Barta's rule for the spin-1/2 XXZ model on a graph of five sites and five bonds

The bonds ⟨ij⟩ are 1–2, 2–3, 2–4, 3–4, 4–5. H = Σ J [SᵢˣSⱼˣ + SᵢʸSⱼʸ + Δ SᵢᶻSⱼᶻ], in the sector whose total Sᶻ is N below its maximum. Does Barta's rule, that E₀ ≥ min Hψ/ψ for positive ψ, apply to the lowest level E₀ of the sector named? Enclose that level.
  (a) N = 2; J = 4; Δ = −1/2; even under the site swap (1 5)(2 4)
  (b) N = 2; J = 4; Δ = 3; even under the site swap (1 5)(2 4)
  (c) N = 2; J = 4 on 2–4 and 8 elsewhere; Δ = −2; odd under the site swap (1 5)(2 4)

Bounds are rounded outwards (lower ones down, upper ones up). Percentages come from the rounded numbers as printed.

(a) The amplitudes (with their weights) are ψ₁ on ↓↓↑↑↑ (2), ψ₂ on ↓↑↓↑↑ (2), ψ₃ on ↓↑↑↓↑ (2), ψ₄ on ↓↑↑↑↓ (1), ψ₅ on ↑↓↓↑↑ (2), ψ₆ on ↑↓↑↓↑ (1). The weight w counts the configurations that share an amplitude, up to a sign. H is symmetric for the squared norm Σ wψ², and ⟨H⟩ = Σ wψ(Hψ)/Σ wψ². Now
  (Hψ)₁ = −(1/2)ψ₁ + 2ψ₂ + 2ψ₃
  (Hψ)₂ = 2ψ₁ + (1/2)ψ₂ + 2ψ₃ + 2ψ₅
  (Hψ)₃ = 2ψ₁ + 2ψ₂ + (3/2)ψ₃ + 2ψ₄ + 2ψ₆
  (Hψ)₄ = 4ψ₃ − (1/2)ψ₄
  (Hψ)₅ = 2ψ₂ + (5/2)ψ₅ + 2ψ₆
  (Hψ)₆ = 4ψ₃ + 4ψ₅ + (3/2)ψ₆
The rule needs every off-diagonal element of H to be negative or zero. Around ψ₂ → ψ₁ → ψ₃ → ψ₂ the elements are 2, 2, 2. An odd number are positive, and changing the signs of amplitudes keeps the elements' product. So they cannot all be made negative, and the rule does not apply.

For an upper bound, ψ = (2, 5, −9, 10, −4, 9) has Hψ = (−9, −39/2, 77/2, −41, 18, −77/2) and ⟨H⟩ = (−36 − 195 − 693 − 410 − 144 − 693/2)/(8 + 50 + 162 + 100 + 32 + 81) = −3649/866 ≤ −4.2136. Yet (1, 2, 3, 1, 2, 3) goes to (19/2, 13, 37/2, 23/2, 15, 49/2), from which the rule would give the false E₀ ≥ 37/6.

Making every off-diagonal element negative can only lower E₀, as replacing ψ by |ψ| shows, and then the rule holds. That matrix maps (7, 7, 9, 8, 4, 8) to (−71/2, −73/2, −93/2, −40, −20, −40), so E₀ ≥ −73/14 ≥ −5.2143. Completing squares keeps the signs:
  ⟨ψ|H + 9/2|ψ⟩ = 4(ψ₃ + ψ₄)² + 2(2ψ₁ + ψ₂ + ψ₃)² + (2/3)(ψ₂ + 3ψ₃ + 2ψ₆)² + (2/15)(−2ψ₂ + 6ψ₅ + 5ψ₆)² + (2/85)(17ψ₂ + 14ψ₅)² + (78/17)ψ₅² ≥ 0,
so E₀ ≥ −9/2.

Hence −4.5 ≤ E₀ ≤ −4.2136, a gap of 7.7% of the trial energy's depth below the best unsymmetrized configuration (at −1/2). Numerically (uncertified) E₀ ≈ −4.2197, so the lower bound has 98% of the slack.

(b) Now
  (Hψ)₁ = 3ψ₁ + 2ψ₂ + 2ψ₃
  (Hψ)₂ = 2ψ₁ − 3ψ₂ + 2ψ₃ + 2ψ₅
  (Hψ)₃ = 2ψ₁ + 2ψ₂ − 9ψ₃ + 2ψ₄ + 2ψ₆
  (Hψ)₄ = 4ψ₃ + 3ψ₄
  (Hψ)₅ = 2ψ₂ − ψ₅ + 2ψ₆
  (Hψ)₆ = 4ψ₃ + 4ψ₅ − 9ψ₆
Around ψ₂ → ψ₁ → ψ₃ → ψ₂ the elements are 2, 2, 2, so again the rule does not apply.

For an upper bound, ψ = (1, 2, −8, 2, −2, 10) has Hψ = (−9, −24, 102, −26, 26, −130) and ⟨H⟩ = (−18 − 96 − 1632 − 52 − 104 − 1300)/(2 + 8 + 128 + 4 + 8 + 100) = −12.808. Yet (2, 2, 1, 1, 2, 1) goes to (12, 4, 3, 7, 4, 3), from which the rule would give the false E₀ ≥ 2.

With its off-diagonal elements made negative, H maps (1, 2, 6, 2, 2, 8) to (−13, −24, −80, −18, −22, −104), so E₀ ≥ −40/3 ≥ −13.3334. Better,
  ⟨ψ|H + 13|ψ⟩ = (ψ₃ + 4ψ₄)² + 4(ψ₃ + ψ₅ + ψ₆)² + (4/5)(ψ₂ − ψ₃ + 5ψ₅)² + (1/2)(8ψ₁ + ψ₂ + ψ₃)² + (1/170)(43ψ₂ + 17ψ₃)² + (133/17)ψ₂² ≥ 0,
so E₀ ≥ −13.

Hence −13 ≤ E₀ ≤ −12.808, a gap of 5.0% of the trial energy's depth below the best unsymmetrized configuration (at −9). Numerically E₀ ≈ −12.8209, so the lower bound has 93% of the slack.

(c) The amplitudes (with their weights) are ψ₁ on ↓↓↑↑↑ (2), ψ₂ on ↓↑↓↑↑ (2), ψ₃ on ↓↑↑↓↑ (2), ψ₄ on ↑↓↓↑↑ (2). Configurations unrelated to these vanish in this sector. Now
  (Hψ)₁ = −6ψ₁ + 4ψ₂ + 2ψ₃
  (Hψ)₂ = 4ψ₁ + 6ψ₂ + 4ψ₃ + 4ψ₄
  (Hψ)₃ = 2ψ₁ + 4ψ₂ + 10ψ₃
  (Hψ)₄ = 4ψ₂
Around ψ₂ → ψ₁ → ψ₃ → ψ₂ the elements are 4, 2, 4, so again the rule does not apply.

For an upper bound, ψ = (11, −4, 0, 2) has Hψ = (−82, 28, 6, −16) and ⟨H⟩ = (−1804 − 224 − 64)/(242 + 32 + 8) = −1046/141 ≤ −7.4184. Yet (1, 3, 3, 1) goes to (12, 38, 44, 12), from which the rule would give the false E₀ ≥ 12.

With its off-diagonal elements made negative, H maps (5, 2, 1, 1) to (−40, −16, −8, −8), so E₀ ≥ −8. Better,
  ⟨ψ|H + 15/2|ψ⟩ = (1/15)(8ψ₂ + 15ψ₄)² + (1/3)(3ψ₁ + 8ψ₂ + 4ψ₃)² + (1/315)(21ψ₂ − 40ψ₃)² + (1549/63)ψ₃² ≥ 0,
so E₀ ≥ −15/2.

Hence −7.5 ≤ E₀ ≤ −7.4184, a gap of 5.8% of the trial energy's depth below the best unsymmetrized configuration (at −6). Numerically E₀ ≈ −7.4387, so the lower bound has 75% of the slack.